Where Temple's bound loses for ¹Ag, ³B₃u and ¹B₃u in He₃H₂⁶⁺ (centred square, R = 2.5 bohr)

Two electrons move in the continuum around fixed nuclei: He(2), H(1), He(3) and H(2) go round a square, at a distance R from He(1) at its centre, where R = 2.5. In atomic units Ĥ = h₁ + h₂ + 1/r₁₂, with h = −∇²/2 − 2/r_He(1) − 2/r_He(2) − 1/r_H(1) − 2/r_He(3) − 1/r_H(2). Energies omit the nuclear repulsion, 2·2/2.5 + 2·4/2.5 + 4·2/3.5355 + 1/5 + 4/5 ≈ 8.063. The point group is D2h, with He(1) at (0, 0, 0), He(2) at (2.50, 0, 0) and H(1) at (0, 2.50, 0) and the others placed by symmetry. In each of the sectors ¹Ag (totally symmetric), ³B₃u (transforming like x) and ¹B₃u, the levels are E₀ ≤ E₁ ≤ …, with each multiplet counted once. How is a trial function's residual spread over kinetic energy, and what does weighting it gain?

Bounds are rounded outwards (lower ones and ρ down, upper ones up), and gaps and percentages come from the printed numbers. Gaps, w and w·m are rounded up, and shares of ‖r‖² down.

Certified lower bounds on the levels of h include −4.421 (1ag), −3.814 (1b₃u), −3.760 (2ag) and −2.545 (2b₃u). Their sums bound the levels of Ĥ, as the repulsion is positive. Bazley's projection, 1/r₁₂ ≥ (Q r₁₂ Q)⁻¹ with Q spanned by the pairs of 32 orbitals, restores part of it:

sector | some low configurations without repulsion | Bazley's E₀ ≥ | Bazley's E₁ ≥
¹Ag | (1ag)² −8.842, 1ag 2ag −8.181, (1b₃u)² −7.628 | −7.977 | −7.621
³B₃u | 1ag 1b₃u −8.235, 1b₃u 2ag −7.574, 1ag 2b₃u −6.966 | −7.840 | −7.347
¹B₃u | 1ag 1b₃u −8.235, 1b₃u 2ag −7.574, 1ag 2b₃u −6.966 | −7.806 | −6.641

For a normalized ψ of K symmetrized correlated Gaussians, λ = ⟨Ĥ⟩ is an upper bound and r = (Ĥ − λ)ψ is the residual. If λ < ρ ≤ E₁, then (Ĥ − E₀)(Ĥ − ρ) ≥ 0, which gives Temple's E₀ ≥ λ − ‖r‖²/(ρ − λ). Even with half its kinetic energy, h is certified to stay above −8.3. So with T the electrons' kinetic energy and any s > 0, Ĥ + c ≥ (T + s)/2 for c = 16.6 + s/2. Dividing the product by Ĥ + c discounts the residual's short wavelengths, and gives the weighted bound E₀ ≥ λ − μ(ρ + c)/(ρ − λ) for a certified μ ≥ 2⟨r|(T + s)⁻¹|r⟩. Both norms are rounded up far enough to cover the rounding of λ.

Both norms come from m(t) = ⟨r|exp(−tT)|r⟩, in which kinetic energies above about 1/t are damped: ‖r‖² = m(0), and μ must be at least 2∫exp(−st)m(t)dt over t > 0. That integrand is convex, so trapezoids overestimate it, and any μ ≥ Σ w·m will do. The weight w is exp(−st) times the lengths of the intervals beside t, with 2/s for the unbounded one. Each sector's first table has m for several bases, and that sum for the largest, all rounded up. Its second compares some smaller bases' gaps with their error, estimated by the height δ of their λ above the best one.

¹Ag has ρ = −7.621, s = 5 and c = 19.1:

t | m, K = 8 | m, K = 32 | m, K = 128 | w | w·m
0 | 5.38 | 1.92 | 0.292 | 2.00×10⁻⁵ | 5.84×10⁻⁶
2×10⁻⁵ | not computed | not computed | 0.0327 | 0.000100 | 3.27×10⁻⁶
0.0001 | not computed | 0.769 | 0.0105 | 0.000480 | 5.04×10⁻⁶
0.0005 | 3.06 | 0.251 | 0.00280 | 0.00190 | 5.32×10⁻⁶
0.002 | 1.67 | 0.0800 | 0.000891 | 0.00941 | 8.39×10⁻⁶
0.01 | 0.450 | 0.0226 | 0.000228 | 0.0457 | 1.05×10⁻⁵
0.05 | 0.0946 | 0.00573 | 5.27×10⁻⁵ | 0.148 | 7.80×10⁻⁶
0.2 | 0.0186 | 0.00137 | 9.31×10⁻⁶ | 0.203 | 1.89×10⁻⁶

The sum is at most 4.81×10⁻⁵. With μ = 4.81×10⁻⁵ and λ = −7.92501 the gap is 4.81×10⁻⁵·11.479/0.30401 ≤ 0.00182, against Temple's 0.292/0.30401 ≤ 0.961. So E₀ ∈ [−7.92683, −7.92501].

K | λ | δ | ‖r‖² | μ | Temple gap/δ | weighted gap/δ
2 | −7.637 | 0.288 | 6.45 | 0.174 | 1400 | 433
4 | −7.773 | 0.152 | 7.06 | 0.208 | 306 | 103
8 | −7.883 | 0.0420 | 5.38 | 0.0627 | 489 | 65
16 | −7.913 | 0.0120 | 3.36 | 0.0201 | 959 | 66

³B₃u has ρ = −7.347, s = 5 and c = 19.1:

t | m, K = 8 | m, K = 32 | m, K = 128 | w | w·m
0 | 5.29 | 1.35 | 0.235 | 5.00×10⁻⁶ | 1.18×10⁻⁶
5×10⁻⁶ | not computed | not computed | 0.0342 | 2.00×10⁻⁵ | 6.84×10⁻⁷
2×10⁻⁵ | not computed | not computed | 0.0110 | 9.50×10⁻⁵ | 1.05×10⁻⁶
0.0001 | not computed | 0.318 | 0.00303 | 0.000480 | 1.46×10⁻⁶
0.0005 | 2.68 | 0.0923 | 0.00101 | 0.00190 | 1.92×10⁻⁶
0.002 | 1.37 | 0.0321 | 0.000335 | 0.00941 | 3.16×10⁻⁶
0.01 | 0.364 | 0.00949 | 8.44×10⁻⁵ | 0.0457 | 3.86×10⁻⁶
0.05 | 0.0705 | 0.00226 | 1.90×10⁻⁵ | 0.148 | 2.82×10⁻⁶
0.2 | 0.0143 | 0.000410 | 2.89×10⁻⁶ | 0.203 | 5.87×10⁻⁷

The sum is at most 1.68×10⁻⁵. With μ = 1.68×10⁻⁵ and λ = −7.818949 the gap is 1.68×10⁻⁵·11.753/0.471949 ≤ 0.000419, against Temple's 0.235/0.471949 ≤ 0.498. So E₀ ∈ [−7.819368, −7.818949].

K | λ | δ | ‖r‖² | μ | Temple gap/δ | weighted gap/δ
2 | −7.442 | 0.377 | 9.44 | 0.469 | 264 | 154
4 | −7.706 | 0.113 | 7.74 | 0.154 | 191 | 45
8 | −7.788 | 0.0309 | 5.29 | 0.0508 | 388 | 44

¹B₃u has ρ = −6.641, s = 5 and c = 19.1:

t | m, K = 8 | m, K = 32 | m, K = 128 | w | w·m
0 | 4.41 | 1.40 | 0.224 | 5.00×10⁻⁶ | 1.12×10⁻⁶
5×10⁻⁶ | not computed | not computed | 0.0289 | 2.00×10⁻⁵ | 5.78×10⁻⁷
2×10⁻⁵ | not computed | not computed | 0.0103 | 9.50×10⁻⁵ | 9.79×10⁻⁷
0.0001 | not computed | 0.289 | 0.00322 | 0.000480 | 1.55×10⁻⁶
0.0005 | 1.71 | 0.0663 | 0.000957 | 0.00190 | 1.82×10⁻⁶
0.002 | 0.663 | 0.0238 | 0.000294 | 0.00941 | 2.77×10⁻⁶
0.01 | 0.179 | 0.00755 | 7.79×10⁻⁵ | 0.0457 | 3.57×10⁻⁶
0.05 | 0.0379 | 0.00198 | 1.75×10⁻⁵ | 0.148 | 2.59×10⁻⁶
0.2 | 0.00917 | 0.000338 | 2.77×10⁻⁶ | 0.203 | 5.63×10⁻⁷

The sum is at most 1.56×10⁻⁵. With μ = 1.56×10⁻⁵ and λ = −7.782334 the gap is 1.56×10⁻⁵·12.459/1.141334 ≤ 0.000171, against Temple's 0.224/1.141334 ≤ 0.197. So E₀ ∈ [−7.782505, −7.782334].

K | λ | δ | ‖r‖² | μ | Temple gap/δ | weighted gap/δ
1 | −7.174 | 0.608 | 9.21 | 0.698 | 28 | 27
2 | −7.419 | 0.363 | 9.13 | 0.444 | 32 | 20
4 | −7.693 | 0.0893 | 7.95 | 0.151 | 85 | 20
8 | −7.765 | 0.0173 | 4.41 | 0.0275 | 227 | 18
16 | −7.7783 | 0.00403 | 2.20 | 0.00651 | 480 | 18

At most 2.72 m(t) of ‖r‖² can lie at kinetic energies T < 1/t, so the rest lies higher. That share is shown for the largest basis, using a lower bound on its ‖r‖². The table also gives the factors by which the error and the two norms fall as K grows, and the enclosure's width relative to the ionization energy (the ion's ground energy, from a separate trial function, less this level's upper bound: −4.413 + 7.925 = 3.512 for ¹Ag, −4.413 + 7.818 = 3.405 for ³B₃u, −4.413 + 7.782 = 3.369 for ¹B₃u).

sector | share of ‖r‖² | K | δ falls by | μ by | ‖r‖² by | width | seconds for the largest basis
¹Ag | 1 − 2.72·0.0105/0.291 ≥ 90% at T > 10000 | 4 → 16 | 13 | 10 | 2.1 | 0.052% | 49
³B₃u | 1 − 2.72·0.0110/0.234 ≥ 87% at T > 50000 | 2 → 8 | 12 | 9.2 | 1.8 | 0.012% | 56
¹B₃u | 1 − 2.72·0.0103/0.223 ≥ 87% at T > 50000 | 4 → 16 | 22 | 23 | 3.6 | 0.0051% | 59